The best order of 9 unequal ions in a linear harmonic trap

9 classical particles move on the x axis: 6 of kind A (charge q = 1, trap energy 2x²) and 3 of kind B (charge q = 3, trap energy 0.5x²). A pair at distance r adds qq′/r. Find the order in the ground state, and enclose its energy E₀.

Bounds, including the cost of other orders, are rounded outwards (lower ones down, upper ones up), and the closest rival's energy down and its slack up. Percentages come from the printed bounds.

Clusters first. Write each trap energy as kx²/2. The k total 27, so Lagrange's identity bounds the trap energy below by Σ_pairs kk′r²/54, and each pair can be minimized alone.
pair | number | energy | best r | minimum
AA | 15 | (8/27)r² + 1/r | 1.191 | 1.2599
AB | 18 | (2/27)r² + 3/r | 2.726 | 1.6510
BB | 3 | (1/54)r² + 9/r | 6.24 | 2.1634
So E₀ ≥ 55.10. The sum of a triple's three such pair energies has the minimum (certified as below) AAA 4.2172 (×20), AAB 4.7014 (×45), BAB 5.4890 (×18), BBB 7.2412 (×1). Each pair lies in 7 triples, and dividing the total by 7 gives E₀ ≥ 57.42. The 126 clusters of 4, divided by 21, give 59.58. The 126 clusters of 5, divided by 35, give 61.64.

In a fixed order each pair energy is convex in x′ − x, so it lies above its tangent at trial positions, a constant force qq′/r². The particles then decouple. With G the net force on one from the others, minimizing kx²/2 − Gx gives E ≥ E_trial − Σ (kx − G)²/(2k) for that whole order. Take BAAAAAABB at −3.1, −1.3, −0.8, −0.3, 0.1, 0.5, 1, 2.2, 4.1. For each later particle, a row gives the distance, the pair energy and the force on that particle.
B₁ | 1.8, 1.6667, 0.926 | 2.3, 1.3043, 0.567 | 2.8, 1.0714, 0.383 | 3.2, 0.9375, 0.293 | 3.6, 0.8333, 0.231 | 4.1, 0.7317, 0.178 | 5.3, 1.6981, 0.32 | 7.2, 1.25, 0.174
A₂ | 0.5, 2, 4 | 1, 1, 1 | 1.4, 0.7143, 0.51 | 1.8, 0.5556, 0.309 | 2.3, 0.4348, 0.189 | 3.5, 0.8571, 0.245 | 5.4, 0.5556, 0.103
A₃ | 0.5, 2, 4 | 0.9, 1.1111, 1.235 | 1.3, 0.7692, 0.592 | 1.8, 0.5556, 0.309 | 3, 1, 0.333 | 4.9, 0.6122, 0.125
A₄ | 0.4, 2.5, 6.25 | 0.8, 1.25, 1.563 | 1.3, 0.7692, 0.592 | 2.5, 1.2, 0.48 | 4.4, 0.6818, 0.155
A₅ | 0.4, 2.5, 6.25 | 0.9, 1.1111, 1.235 | 2.1, 1.4286, 0.68 | 4, 0.75, 0.188
A₆ | 0.5, 2, 4 | 1.7, 1.7647, 1.038 | 3.6, 0.8333, 0.231
A₇ | 1.2, 2.5, 2.083 | 3.1, 0.9677, 0.312
B₈ | 1.9, 4.7368, 2.493
particle | G | kx | slack
B₁ | −3.072 | −3.1 | 0.000392
A₂ | −5.43 | −5.2 | 0.00661
A₃ | −2.027 | −3.2 | 0.172
A₄ | −3.657 | −1.2 | 0.755
A₅ | −0.065 | 0.4 | 0.0270
A₆ | 3.676 | 2 | 0.351
A₇ | 4.108 | 4 | 0.00146
B₈ | 2.686 | 2.2 | 0.118
B₉ | 3.781 | 4.1 | 0.0509
The rows' pair energies sum to 9.493 + 6.1174 + 6.0481 + 6.401 + 5.7897 + 4.598 + 3.4677 + 4.7368, and the trap adds 22.9900. The minimum for BAAAAAABB is therefore in [68.15, 69.65].

trial for BAAAAAABB | lower | upper | gap/E₀
equal spacing 0.9 from −3.3, matched to the equilibrium | −33 | 91 | 178%
equilibrium rounded to 0.1 | 68.1 | 69.7 | 2.3%
equilibrium rounded to 0.01 | 69.504 | 69.538 | 0.049%
equilibrium rounded to 0.001 | 69.535607 | 69.535657 | 7.2×10⁻⁵%
Measured from the final upper bound, the cluster bounds leave 21%, 17%, 14% and 11%.

The closest rival, BAAAAABAB, taken at −3.2, −1.4, −0.9, −0.4, 0, 0.4, 1.2, 1.9, 3.6, has the unbalanced forces 0.025, 0.051, 1.385, −2.378, −0.554, 1.919, 0.647, −1.27, 0.175, so it can't go below its energy less its slack, 76.473 − 1.873 = 74.6. Certifying all 44 orders (up to reflection) at their equilibria, in interval arithmetic, took 0.1 s. The table has the lowest 14 and the highest two.
rank | order | spacings | E, at least
1 | BAAAAAABB | 1.79, 0.51, 0.45, 0.43, 0.44, 0.49, 1.22, 1.81 | 69.535649
2 | BAAAAABAB | 1.80, 0.51, 0.44, 0.43, 0.44, 0.77, 0.65, 1.78 | 76.34
3 | BAAAABAAB | 1.81, 0.50, 0.44, 0.43, 0.66, 0.61, 0.49, 1.80 | 79.37
4 | ABAAAAABB | 0.64, 0.84, 0.45, 0.43, 0.44, 0.49, 1.24, 1.81 | 79.45
5 | AAAAAABBB | 0.52, 0.45, 0.43, 0.43, 0.46, 0.94, 1.42, 1.70 | 79.68
6 | BAAABAAAB | 1.81, 0.49, 0.44, 0.62, 0.62, 0.44, 0.49, 1.81 | 80.29
7 | AABAAAABB | 0.49, 0.60, 0.69, 0.43, 0.43, 0.48, 1.25, 1.80 | 83.78
8 | AAAAABABB | 0.51, 0.44, 0.42, 0.42, 0.70, 0.66, 1.26, 1.75 | 84.15
9 | AAABAAABB | 0.50, 0.43, 0.59, 0.63, 0.43, 0.48, 1.25, 1.79 | 85.76
10 | AAAABAABB | 0.51, 0.43, 0.41, 0.62, 0.62, 0.48, 1.26, 1.77 | 85.90
11 | ABAAAABAB | 0.63, 0.84, 0.45, 0.42, 0.44, 0.77, 0.64, 1.78 | 86.66
12 | ABBAAAAAB | 0.58, 1.04, 0.74, 0.43, 0.42, 0.44, 0.50, 1.81 | 88.48
13 | ABAAABAAB | 0.62, 0.84, 0.45, 0.43, 0.66, 0.60, 0.48, 1.81 | 90.02
14 | ABABAAAAB | 0.60, 0.85, 0.63, 0.64, 0.42, 0.43, 0.49, 1.82 | 90.84
43 | AAAABBBAA | 0.48, 0.41, 0.38, 0.56, 0.88, 0.87, 0.51, 0.43 | 117.85
44 | AAABBBAAA | 0.46, 0.39, 0.52, 0.85, 0.85, 0.52, 0.39, 0.46 | 121.16
The first equilibrium's energy is at most 69.535650. So 69.535649 ≤ E₀ ≤ 69.535650, and the ground state is BAAAAAABB. Any inequivalent order costs at least 6.8 more, about 9.8% of E₀.